The transverse-field Ising model on a polyhedron of 6 triangles and 5 hexagons, at Γ = 2

With Pauli matrices on 15 sites, H = C − Γ Σ Xᵢ and C = Σ J ZᵢZⱼ over 24 bonds:
J = −1 on the path 1–2–…–15, 1–3, 1–15, 2–11, 3–5, 4–9, 6–14, 7–14, 8–10, 10–12, 13–15
Bound the lowest energy E₀.

Bounds are rounded outwards (lower ones down, upper ones up), and the values g(b) are rounded down before they are summed. Errors come from the printed bounds.

C is least, −24, in 2 configurations, such as all up. So −24 − 15×2 = −54 ≤ E₀ ≤ −30, the energy with every X = 1. Give each site half of its bonds' energy, of size at most ½Σ|J|. Xᵢ anticommutes with that, so E₀ ≥ −12×√(2² + 1.5²) − 3×√(2² + 2²) ≥ −38.486.

No off-diagonal element is positive, so E₀ ≥ min Hψ/ψ over configurations, for any ψ > 0 (Barta). Take ψ = r^(C/2) with r = 0.765. If flipping site i raises C by 2bᵢ, then Hψ/ψ = Σ g(bᵢ) with g(b) = −b/2 − 2×0.765ᵇ, which is at least −2.685 at b = 4, −2.396 at 3, −2.171 at 2, −2.03 at 1, −2 at 0, −2.115 at −1, −2.418 at −2, −2.968 at −3, −3.84 at −4. The worst configuration at each value of C:
C | configurations | down spins of the worst | Hψ/ψ
−24 | 2 | {} | 3g(4) + 12g(3) ≥ −36.807
−18 | 24 | {1} | 2g(4) + 9g(3) + g(2) + 2g(1) + g(−3) ≥ −36.133
−16 | 48 | {3} | 2g(4) + 8g(3) + 4g(1) + g(−4) ≥ −36.498
−14 | 120 | {1,3} | 2g(4) + 7g(3) + 3g(1) + 2g(−1) + g(−2) ≥ −34.88
−12 | 376 | {4,6} | g(4) + 7g(3) + 2g(2) + 2g(1) + g(−1) + 2g(−3) ≥ −35.91
−10 | 792 | {3,6} | g(4) + 6g(3) + g(2) + 4g(1) + g(−1) + g(−3) + g(−4) ≥ −36.275
−8 | 1380 | {3,10} | g(4) + 4g(3) + 8g(1) + 2g(−4) ≥ −36.189
−6 | 2360 | {4,6,8} | 6g(3) + 3g(2) + 3g(−1) + 3g(−3) ≥ −36.138
−4 | 3576 | {2,4,10} | g(4) + 4g(3) + 4g(1) + g(0) + 2g(−1) + 2g(−3) + g(−4) ≥ −36.395
−2 | 4488 | {3,6,10} | 2g(3) + g(2) + 8g(1) + g(−1) + g(−3) + 2g(−4) ≥ −35.966
0 | 5024 | {1,2,4,5,10} | g(4) + 2g(3) + 4g(1) + 6g(−1) + 2g(−4) ≥ −35.967
2 | 5160 | {2,4,6,10} | 2g(3) + g(2) + 4g(1) + g(0) + 3g(−1) + 3g(−3) + g(−4) ≥ −36.172
4 | 4392 | {3,6,10,13} | 8g(1) + g(0) + 2g(−1) + 2g(−3) + 2g(−4) ≥ −36.086
6 | 2888 | {1,2,4,5,7,10} | g(3) + g(2) + 2g(1) + 8g(−1) + g(−3) + 2g(−4) ≥ −36.195
8 | 1482 | {1,2,4,5,10,14} | 4g(1) + 8g(−1) + 3g(−4) ≥ −36.56
10 | 552 | {1,2,4,5,6,7,10,13} | 2g(1) + 9g(−1) + g(−2) + g(−3) + 2g(−4) ≥ −36.161
12 | 104 | {1,2,4,5,7,10,13} | g(0) + 10g(−1) + 2g(−3) + 2g(−4) ≥ −36.766
So Barta's bound is E₀ ≥ −36.807.

The eigenvector certifies −34.18832 ≤ E₀ ≤ −34.18831. It has mean X ≈ 0.75, and weight ≈ 0.10 on the 2 minima of C. Optimized Barta and Rayleigh bounds, with sizes counted after symmetry, and errors from that upper end relative to the 4.18831 that it gains below −30:
  log ψ ∝ C (1 parameter): −36.788 (62%) and −33.722 (11%)
  a weight per bond (3 parameters): −36.629 (58%) and −33.724 (11%)
  + ZᵢZⱼ at distance 2 (7 parameters, 0.1 s): −35.532 (32%) and −34.080 (2.6%)
  + all ZᵢZⱼ (13 parameters, 0.1 s): −34.933 (18%) and −34.147 (0.99%)
  + any function of each bᵢ (16 parameters, 0.1 s): −34.633 (11%) and −34.164 (0.58%)
Minimizing ⟨H⟩ subject only to ⟨O†O⟩ ≥ 0 needs no enumeration. It gives −34.835 (15%; 41 moments) with O spanned by 1 and single Paulis, −34.835 (15%; 93 moments) with bond ZZ too and −34.318 (3.1%; 648 moments, 1 s) with all bond strings.

The two simple lower bounds at other fields, each retuned:
Γ | anticommutation ≥ | r | Barta ≥ | E₀ ≤
0.25 | −24.30 | 0.43 | −24.27 | −24.14
1 | −28.35 | 0.6233 | −27.36 | −26.40
3 | −51.07 | 0.836 | −49.44 | −47.33
10 | −151.94 | 0.9497 | −151.24 | −150.62